Ground-state energy in 4 dimensions of matter with the Gaussian core exp(−8r²)

Identical classical particles lie in 4 dimensions at mean density 1, with the pair energy v(r) = exp(−8r²). Bound e₀, the infimum of the energy per particle e over all periodic configurations, with any cell and any number of particles in it.

Bounds are rounded outwards (lower ones down, upper ones up). Gaps come from the printed bounds, and shares of the slack are rounded so that they add up.

Write v = s + w with s ≥ 0 and ŵ ≥ 0. This Gaussian has v̂(0) = (π/8)² = 0.1542, less than v(0) = 1, so take s = v and w = 0. Poisson summation gives
e = b + ½ Σ n s(r) + ½ Σ m ŵ(k),
where n is the mean number of partners at distance r, m ≥ 0 is the Bragg intensity at |k| > 0 (1 for each reciprocal vector of a lattice), and transforms use exp(−2πik·x). Both sums are nonnegative, as in Onsager's argument, so e₀ ≥ b = [ŵ(0) − w(0)]/2 = 0.

Crystals, with the nonzero sum taken over all shells and its tail bounded:
crystal | first two r (n) | ½ Σ n s | first two k (m) | e, at most
D₄ | 1.189 (24), 1.682 (24) | 0.0001465 | 1.189 (24), 1.682 (24) | 0.0001465
A₄ | 1.156 (20), 1.636 (30) | 0.0002255 | 1.094 (10), 1.34 (20) | 0.0002255
A₄* | 1.094 (10), 1.34 (20) | 0.000354705 | 1.156 (20), 1.636 (30) | 0.0003548
ℤ⁴ | 1 (8), 1.414 (24) | 0.001343202 | 1 (8), 1.414 (24) | 0.0013433

The sums can't both be small. For any radial Schwartz function g, Σ n g(r) − Σ m ĝ(k) = ĝ(0) − g(0), so g ≤ s and ĝ ≥ −ŵ give Cohn and Kumar's bound e₀ ≥ b + [ĝ(0) − g(0)]/2. One shell, the same in r and k, satisfies this identity for every cubic in x = πr² times e⁻ˣ if x² − 6x + 6 = 0 and n = m = eˣ/(x − 1). The larger root is x = 4.732, so r = 1.2273 and n = 30.42. A cubic can thus gain at most (30.42/2)(5.844×10⁻⁶ + 0), which rounds up to 8.89×10⁻⁵. With x = πr² and y = πk², the transform takes x, x², x³ times e⁻ˣ to 2 − y, 6 − 6y + y², 24 − 36y + 12y² − y³ times e⁻ʸ. So
g = (0.000896 + 0.000105x + 0.000141x² − (3.67×10⁻⁵)x³) e⁻ˣ has
ĝ = (0.0010712 + 0.0003702y − 0.0002994y² + (3.67×10⁻⁵)y³) e⁻ʸ.
Interval arithmetic proves both inequalities for this pair, which gains 8.76×10⁻⁵: e₀ ≥ 0.000087.

Optimized polynomials, verified in the same way. Gaps are relative to the upper bound. The shells (uncertified) are the first with a weight over 0.001 in the relaxed optimum, the cheapest n, m ≥ 0 that obey Poisson's formula to that degree. No configuration need have them.
degree | r (n) | k (m) | lower bound | gap | seconds
3 | 1.227 (30.4) | 1.227 (30.4) | 0.0000888 | 39% | 0.07
7 | 1.207 (26.9), 1.937 (101) | 1.206 (26.9), 1.938 (101) | 0.0001177 | 20% | 0.08
11 | 1.204 (26.5), 1.904 (83.1) | 1.204 (26.5), 1.904 (83.1) | 0.0001209 | 17% | 0.1
19 | 1.204 (26.4), 1.891 (76.1) | 1.204 (26.4), 1.891 (76.1) | 0.0001219 | 17% | 0.2
31 | 1.204 (26.4), 1.89 (75.7) | 1.204 (26.4), 1.89 (75.7) | 0.0001219 | 17% | 0.2
So 0.0001219 ≤ e₀ ≤ 0.0001465.

On the D₄ crystal, the slack n (s − g)/2 or m (ŵ + ĝ)/2 of the last g is shared as 11.1% at r = 1.189, 43.0% at r = 1.682, 6.5% at r = 2.06, 2.7% at k = 1.189, 30.3% at k = 1.682, 5.7% at k = 2.06 and 0.7% farther out.

With the g of degree 31, Σ n (s − g) is at most twice the gap of 2.46×10⁻⁵ in any configuration at least as good as the best crystal here. For r ≤ 0.95, s − g ≥ 0.00058, so a particle averages at most 0.085 partners there, where an ideal gas has 4.0. For r ≤ 1.1, s − g ≥ 2.5×10⁻⁵, so a particle averages at most 2.0 partners there, where an ideal gas has 7.2.